Ising star of seven spins with a staggered mode

With Pauli matrices X, Y, Z, and no cut-off on the quanta, whose energy is the unit,
H = h + a†a + gV(a + a†), g = 0.3,
h = X₁ + X₂ + X₃ + X₄ + X₅ + X₆ + X₇ + Z₁Z₂ + Z₁Z₃ + Z₁Z₄ + Z₁Z₅ + Z₁Z₆ + Z₁Z₇,
V = X₁ − X₂ − X₃ − X₄ − X₅ − X₆ − X₇.
Enclose the lowest energy E.

Bounds are rounded outwards (lower ones down, upper ones up). Gaps come from the printed numbers.

h has the lowest level −8.7475. With |A|² = A†A, dropping |a + gV|² leaves h − 0.09V² ≥ −10.961, where
V² = 7 − 2(X₁X₂ + X₁X₃ + X₁X₄ + X₁X₅ + X₁X₆ + X₁X₇ − X₂X₃ − X₂X₄ − X₂X₅ − X₂X₆ − X₂X₇ − X₃X₄ − X₃X₅ − X₃X₆ − X₃X₇ − X₄X₅ − X₄X₆ − X₄X₇ − X₅X₆ − X₅X₇ − X₆X₇).
The bound ignores the commutators
C = [h, V] = 2i(Y₁Z₂ − Z₁Y₂ + Y₁Z₃ − Z₁Y₃ + Y₁Z₄ − Z₁Y₄ + Y₁Z₅ − Z₁Y₅ + Y₁Z₆ − Z₁Y₆ + Y₁Z₇ − Z₁Y₇),
D = [V, C] = −8(Y₁Y₂ + Z₁Z₂ + Y₁Y₃ + Z₁Z₃ + Y₁Y₄ + Z₁Z₄ + Y₁Y₅ + Z₁Z₅ + Y₁Y₆ + Z₁Z₆ + Y₁Y₇ + Z₁Z₇),
C†C = 48 − 8(X₁X₂ + X₁X₃ + X₁X₄ + X₁X₅ + X₁X₆ + X₁X₇ − Y₂Y₃ − Z₂Z₃ − Y₂Y₄ − Z₂Z₄ − Y₂Y₅ − Z₂Z₅ − Y₂Y₆ − Z₂Z₆ − Y₂Y₇ − Z₂Z₇ − Y₃Y₄ − Z₃Z₄ − Y₃Y₅ − Z₃Z₅ − Y₃Y₆ − Z₃Z₆ − Y₃Y₇ − Z₃Z₇ − Y₄Y₅ − Z₄Z₅ − Y₄Y₆ − Z₄Z₆ − Y₄Y₇ − Z₄Z₇ − Y₅Y₆ − Z₅Z₆ − Y₅Y₇ − Z₅Z₇ − Y₆Y₇ − Z₆Z₇).

Eigenstates have ⟨[H, Va]⟩ = ⟨(C − V)a − gV²⟩ = 0. Adding cg times this and its adjoint turns the square into |a + g(1 − c)V − gcC|², and leaves h − g²[(1 + c²)V² − c(1 − c)D + c²C†C]. Its lowest level, a lower bound on E for any c, is at least −10.879 at c = 0.03, −10.841 at 0.05, −10.801 at 0.1, −10.842 at 0.15 and −10.962 at 0.2 (near the best of eleven values tried, 60 ms in all). For c = 0.1 the operator is
h − 0.0909V² + 0.0081D − 0.0009C†C.

The adiabatic bound works with the coordinate q = (a + a†)/2 instead. The zero-point energy of an oscillator of frequency κ gives a†a ≥ (1 − κ²)q² − (1 − κ)/2, and what is left can be minimized at each q. The lowest level of h + 0.6qV is concave in q, so it lies above its chords, and its slope is at most 4.2 in size. At q = −2.8, −2.4, …, 2.8 it is at least −17.656, −16.115, −14.618, −13.223, −12.065, −10.924, −9.811, −8.748, −7.781, −6.995, −6.487, −6.318, −6.521, −7.114, −8.122. With κ = 0.1 the worst piece is −7.643 + 3.4875q + 0.99q² − 0.45, at q ≈ −1.761, so E ≥ −11.165. A finer and wider grid gives −11.156 at κ = 0.1, and a coherent state at q = −1.4 gives E ≤ −10.682.

Ritz gives −9.676 with 1 quantum, −10.155 with 2, −10.564 with 4, −10.691 with 8 and −10.7027638 with 16. From below, E ≥ x if every 128×128 pivot Fₙ = h + n − x − (n + 1)g²VFₙ₊₁⁻¹V is positive, where a completed square shows Fₙ ≥ n/2 for large n. With that and Ritz at 32 quanta, E is in [−10.7027669, −10.7027668] (0.7 s). Relative to the shift from h's level (≈ 1.96) the gaps are 13% (square), 5.0% (commutator) and 23% (adiabatic).

uncertified means | h | V² | D | C†C
lowest level at c = 0 | −7.72 | 36.03 | 35.51 | 100.94
at c = 0.1 | −7.61 | 37.22 | 34.34 | 100.45
Ritz state, with ⟨a†a⟩ ≈ 3.1 | −7.48 | 38.04 | 32.88 | 99.59

As g varies, with the lower bounds on the left:
g | square | commutator (c) | adiabatic (κ) | E | coherent state
0.075 | −8.866 | −8.860 (0.1) | −9.106 (0.7) | [−8.856, −8.855] | −8.852
0.15 | −9.227 | −9.209 (0.1) | −9.574 (0.4) | [−9.194, −9.193] | −9.184
0.225 | −9.852 | −9.824 (0.1) | −10.234 (0.2) | [−9.797, −9.796] | −9.786
0.3 | −10.961 | −10.801 (0.1) | −11.156 (0.1) | [−10.703, −10.702] | −10.682
0.45 | −15.672 | −15.545 (0.05) | −15.964 (0.05) | [−15.480, −15.479] | −15.461
0.6 | −23.061 | −22.981 (0.03) | −23.441 (0) | [−22.946, −22.945] | −22.933